The spin of six strongly repelling electrons on a seven-site cluster with 11 bonds

The seven sites have one orbital each, and the 11 bonds are 1–2–3–4–5, 6–7, 1–4, 2–5, 2–6, 2–7, 4–6 and 4–7. The Hamiltonian is H = −t Σ hᵢⱼ + U Σ nᵢ↑nᵢ↓, where hᵢⱼ = Σσ (c†ᵢσ cⱼσ + h.c.) hops along a bond. Here t = 1, so energies are in units of t.

This finite Hubbard model holds six electrons, and E(S) is its lowest energy with total spin S. Which spin does the ground state have at large U, and from which U on can that be proved?

Each U that suffices for the proof is rounded up, as are bounds marked ≤. Ratios come from the printed numbers.

The one-electron levels are −3.4142, −0.5858, 0 (three times), 1 and 3. The fully polarized state fills the lowest six, for an energy of −3.0000 at any U. There is one hole, and the product of the matrix elements −t is negative around the loop through sites 2, 6 and 7, so Nagaoka's sign condition fails. Let T be the hopping, P project on states with no doubly occupied site, and Q = 1 − P. At U = ∞ only PTP is left.

S | multiplets in P | in Q | lowest of T | lowest of PTP
0 | 35 | 455 | −8.0000 | −2.7734
1 | 63 | 525 | −8.0000 | −3.0736
2 | 35 | 105 | −7.4142 | −3.2176
3 | 7 | 0 | −3.0000 | −3.0000

The quintet wins at U = ∞, and since that state feels no repulsion, its energy E* ≈ −3.2176 is an upper bound at every U. For another spin, let γ be the height of PTP above E*, and κ the depth of T below E*, so that Q(H − E*)Q ≥ U − κ. With B = QTP, the Schur complement shows that this spin lies above E* once U > κ + ‖B(PTP − E*)⁻¹B†‖, and more crudely once U > κ + ‖B‖²/γ. For S = 1 the crude value is about 4.7824 + 23.68/0.1440. Keeping all of QHQ gives the exact U at which the spin passes E*. Each value is rounded up and verified (0.3 s in all), and covers every larger U. S = 3 has no states in Q, and stays above E*.

S | κ | γ | ‖B‖² | U that suffices: crude | with the resolvent | with all of QHQ
0 | 4.7824 | 0.4442 | 23.29 | 57.3 | 46.6 | 40.1
1 | 4.7824 | 0.1440 | 23.68 | 170 | 104 | 97.5

So the ground state is a quintet for every U ≥ 97.5. The crude test asks for 1.74 times that, and the resolvent for 1.07 times. The quintet's own energy is lower at finite U, and an upper bound found at one U holds for all smaller U. Using it in place of E* extends the proof a step at a time.

from U | E(2) ≤ | first other spin to reach it | proved down to U
97.5 | −3.3274 | 1 | 55
55 | −3.4122 | 1 | 41
41 | −3.4785 | 1 | 34.1
34.1 | −3.5311 | 1 | 30.1
30.1 | −3.5726 | 1 | 27.5
27.5 | −3.6060 | 1 | 25.7
25.7 | −3.6330 | 1 | 24.4
24.4 | −3.6549 | 1 | 23.5

Together these prove S = 2 for all U ≥ 23.5, where we stop. Uncertified values of E(S) − E*, for the spins that depend on U, are:

U | S = 0 | S = 1 | S = 2
2 | −3.219 | −3.199 | −3.005
5 | −2.021 | −1.993 | −1.862
10 | −1.094 | −1.119 | −1.039
20 | −0.408 | −0.531 | −0.532
50 | 0.086 | −0.134 | −0.214
100 | 0.263 | 0.004 | −0.107
200 | 0.353 | 0.074 | −0.054

Other electron numbers N < 7 go the same way.

N | E* | other S | κ | γ | ‖B‖² | U with the resolvent | with all of QHQ
2 | −5.5492 (S = 0) | 1 | −1.5492 | 1.5492 | 0.00 | 0 | 0
3 | −5.5157 (S = 1/2) | 3/2 | −1.5157 | 1.5157 | 0.00 | 0 | 0
4 | −5.1735 (S = 0) | 1 | 2.2407 | 0.1022 | 17.41 | 95.5 | 90.1
4 | the same | 2 | −1.1735 | 1.1735 | 0.00 | 0 | 0
5 | −4.4417 (S = 1/2) | 3/2 | 2.9725 | 0.0739 | 17.52 | 171 | 166
5 | the same | 5/2 | −0.4417 | 0.4417 | 0.00 | 0 | 0